Choosing moments to bound the energy of a nine-site piece of the square lattice in the attractive Hubbard model

The sites, with one orbital each, lie on a square grid:

 1   2   3
 4       5   6
 7   8   9

The nine nearest-neighbour bonds are 1–2–3, 5–6, 7–8–9, 1–4, 3–5, 4–7 and 5–9. The Hamiltonian is H = −t Σ hᵢⱼ + Σ εᵢnᵢ + U Σ nᵢ↑nᵢ↓, where hᵢⱼ = Σσ (c†ᵢσ cⱼσ + h.c.) hops along a bond. Here t = 1 and U = −6, so energies are in units of t. The site energy εᵢ is 3 on site 4, and 0 elsewhere.

E₀ is the lowest energy of this finite lattice model with seven electrons. Which of 10 families of constraints raise a lower bound on it most cheaply?

Bounds are rounded outwards (lower ones down, upper ones up), and in the table of candidates, shares between 1.5% and 2% are rounded down. Unless stated otherwise, gaps and percentages come from the printed numbers.

The one-electron levels are −2.021, −1.414, −1.188, −0.149, 0, 0.790, 1.414, 1.963 and 3.606, so seven free electrons leave an open shell, with one in the orbital at −0.149, at a total of −9.40. With the interaction, the best determinant found gives E₀ ≤ −21.4303, and a Lanczos vector of spin 1/2 over 10,584 determinants gives E₀ ≤ −22.5160. Their difference, 1.0857, serves as the correlation energy.

A ground state chosen with total Sᶻ = ½ makes the matrix ⟨A†B⟩ positive semidefinite for A, B in any list of operators, and has ⟨A†(Σnᵢ − 7)⟩ = ⟨A†(Sᶻ − ½)⟩ = 0, so the least ⟨H⟩ under these conditions is a lower bound. The first list has 1, cᵢσ, nᵢ, nᵢ↑nᵢ↓, cᵢ↑cᵢ↓, the spins Sᵢ and their adjoints. Averaging over the symmetry (1↔7, 2↔8, 3↔9) leaves 282 unknown moments, and the bound is −27.3970, which up to rounding is the free value plus U for three pairs. No state has the optimal moments found. They make site 5 empty, single and double with probabilities p₀ = 0.509, p₁ = 0.010 and p₂ = 0.481, for which Cauchy–Schwarz limits √(⟨h₃₅⟩² + ⟨h₅₆⟩² + ⟨h₅₉⟩²) to √(8p₁)(√p₀ + √p₂) = 0.40, yet they have √(0.992² + 1.332² + 0.992²) = 1.93.

At site 5 the equations of motion are
  [c₅↑, H] = −c₃↑ − c₆↑ − c₉↑ − 6n₅↓c₅↑,
  [n₅↓c₅↑, H] = −6n₅↓c₅↑ − (n₅↓c₃↑ − S⁻₅c₃↓ + c†₃↓c₅↑c₅↓) − (n₅↓c₆↑ − S⁻₅c₆↓ + c†₆↓c₅↑c₅↓) − (n₅↓c₉↑ − S⁻₅c₉↓ + c†₉↓c₅↑c₅↓).
They suggest some of these 10 candidates, each taken together with adjoints, spin-rotated images and i ↔ j:
- Hubbard operators: nᵢ↓cᵢ↑ on the 9 sites
- bond hops: c†ᵢσ cⱼσ′ on the 9 bonds
- spin-dressed electrons: Sᶻᵢcⱼ↑ + S⁻ᵢcⱼ↓ on the 9 bonds
- charge-dressed electrons: nᵢcⱼ↑ on the 9 bonds
- pair-dressed holes: c†ⱼ↓cᵢ↑cᵢ↓ on the 9 bonds
- spin-3/2 operators: S⁺ᵢcⱼ↓ on the 9 bonds
- spin-dressed Hubbard operators: Sᶻᵢ(nⱼ↓ − ½)cⱼ↑ + S⁻ᵢ(nⱼ↑ − ½)cⱼ↓ on the 9 bonds
- distant charge dressings: nᵢcₖ↑ on the 10 pairs i, k two bonds apart
- distant pair dressings: c†ₖ↓cᵢ↑cᵢ↓ on the 10 pairs i, k two bonds apart
- three-site density matrices: ρ ⪰ 0 on the 10 connected triples

Each round tries every candidate left. The table gives the share of the remaining gap that it closes, and in brackets the moments that it adds. Of those that close at least 2% and a third of the round's largest share, the best per added moment is kept. A row ends when its family is kept, and too large means over 3500 moments. Nothing tried in round 6 reaches 2%, so we stop there. Figures for sets whose bounds aren't printed use unrounded values.

candidate | round 1 | round 2 | round 3 | round 4 | round 5 | round 6
Hubbard operators | 76% (120)
bond hops | 74% (482) | 17% (462) | 3% (430) | 3% (338) | 1.5% (338) | 0.1% (338)
spin-dressed electrons | 50% (316) | 18% (414) | 17% (640) | 13% (492) | 14% (700)
charge-dressed electrons | 0% (302) | 41% (400)
pair-dressed holes | 0% (282) | 32% (390) | 34% (604) | 28% (492)
spin-3/2 operators | 0.4% (457) | 1% (560) | 2% (786) | 9% (600) | 10% (808) | too large
spin-dressed Hubbard operators | 9% (342) | 8% (414) | 5% (692) | 6% (492) | 5% (700) | too large
distant charge dressings | 0% (347) | 16% (449) | 13% (675) | 7% (645) | 8% (872) | too large
distant pair dressings | 0% (325) | 13% (445) | 10% (718) | 12% (652) | 12% (872) | too large
three-site density matrices | 85% (914) | 66% (852) | 54% (736)

round | added | moments | largest block | seconds for the kept set | E₀ ≥ | gap/correlation energy
1 | Hubbard operators | 402 | 17 | 0.1 | −23.6777 | 107%
2 | charge-dressed electrons | 802 | 22 | 0.4 | −23.2019 | 63%
3 | three-site density matrices | 1538 | 22 | 2.8 | −22.8284 | 29%
4 | pair-dressed holes | 2030 | 32 | 5.1 | −22.7421 | 21%
5 | spin-dressed electrons | 2730 | 42 | 11 | −22.7114 | 18%

The charge-dressed electrons work together with the Hubbard operators: they raise the bound by under 0.001 in round 1, but by 0.4758 in round 2. Once the Hubbard operators are in, the gain from three-site density matrices falls from 4.126 to 0.766. Leaving one family out of the final set multiplies its gap by 1.88 (Hubbard operators), 1.25 (charge-dressed electrons), 1.90 (three-site density matrices), 1.39 (pair-dressed holes) and 1.16 (spin-dressed electrons).

Here are some uncertified moments of the optima found, beside the symmetry-averaged trial state's. Spin correlations are left out where the energy needn't fix them yet.

moment | round 1 | round 2 | round 5 | trial state
⟨n₁⟩ | 0.976 | 0.956 | 1.038 | 1.188
⟨n₂⟩ | 0.866 | 0.913 | 0.874 | 0.828
⟨n₃⟩ | 0.830 | 0.849 | 0.847 | 0.880
⟨n₄⟩ | 0.058 | 0.053 | 0.052 | 0.035
⟨n₅⟩ | 0.971 | 0.990 | 1.019 | 1.032
⟨n₁↑n₁↓⟩ | 0.418 | 0.404 | 0.440 | 0.521
⟨n₂↑n₂↓⟩ | 0.318 | 0.348 | 0.333 | 0.312
⟨n₃↑n₃↓⟩ | 0.323 | 0.315 | 0.302 | 0.307
⟨n₄↑n₄↓⟩ | 0.007 | 0.003 | 0.003 | 0.001
⟨n₅↑n₅↓⟩ | 0.359 | 0.353 | 0.362 | 0.364
⟨h₁₂⟩ | 1.071 | 1.004 | 0.950 | 1.013
⟨h₁₄⟩ | 0.339 | 0.327 | 0.337 | 0.281
⟨h₂₃⟩ | 0.949 | 0.953 | 0.880 | 0.780
⟨h₃₅⟩ | 0.847 | 0.873 | 0.900 | 0.924
⟨h₅₆⟩ | 0.906 | 0.818 | 0.740 | 0.608
⟨S₁·S₂⟩ | – | – | −0.043 | −0.048
⟨S₁·S₄⟩ | – | – | −0.011 | −0.010
⟨S₂·S₃⟩ | – | – | −0.037 | −0.029
⟨S₃·S₅⟩ | – | – | −0.034 | −0.033

The mean occupations per one-electron orbital, each rounded on its own, are:

level | round 1 | round 2 | round 5 | trial state
−2.021 | 1.822 | 1.802 | 1.734 | 1.706
−1.414 | 1.624 | 1.661 | 1.651 | 1.644
−1.188 | 1.488 | 1.524 | 1.565 | 1.533
−0.149 | 0.714 | 0.645 | 0.571 | 0.305
0.000 | 0.783 | 0.696 | 0.740 | 1.042
0.790 | 0.310 | 0.287 | 0.274 | 0.256
1.414 | 0.147 | 0.210 | 0.249 | 0.284
1.963 | 0.090 | 0.142 | 0.171 | 0.178
3.606 | 0.023 | 0.034 | 0.045 | 0.053

With the multipliers checked in interval arithmetic, the families kept give −22.7114 ≤ E₀ ≤ −22.5160. For other values of U, here is the bracket with the first list and Hubbard operators, and the share of it that one more family closes.

U | −8 | −2 | 1 | 2 | 4 | 8 | 16
E₀ ≤ | −27.984 | −12.836 | −8.126 | −7.124 | −5.754 | −4.436 | −3.562
E₀ ≥ | −29.276 | −13.334 | −8.265 | −7.520 | −6.621 | −5.813 | −5.268
bond hops | 15% | 14% | 1% | 9% | 15% | 13% | 9%
spin-dressed electrons | 22% | 18% | 50% | 53% | 57% | 61% | 64%
charge-dressed electrons | 43% | 32% | 27% | 23% | 25% | 34% | 44%
pair-dressed holes | 35% | 24% | 16% | 11% | 9% | 6% | 3%
spin-3/2 operators | 6% | 1% | 2% | 2% | 2% | 1% | 1%
spin-dressed Hubbard operators | 11% | 7% | 11% | 13% | 20% | 31% | 44%
distant charge dressings | 16% | 18% | 15% | 10% | 7% | 6% | 5%
distant pair dressings | 14% | 17% | 14% | 9% | 6% | 4% | 2%
three-site density matrices | 73% | 46% | 37% | 45% | 55% | 67% | 77%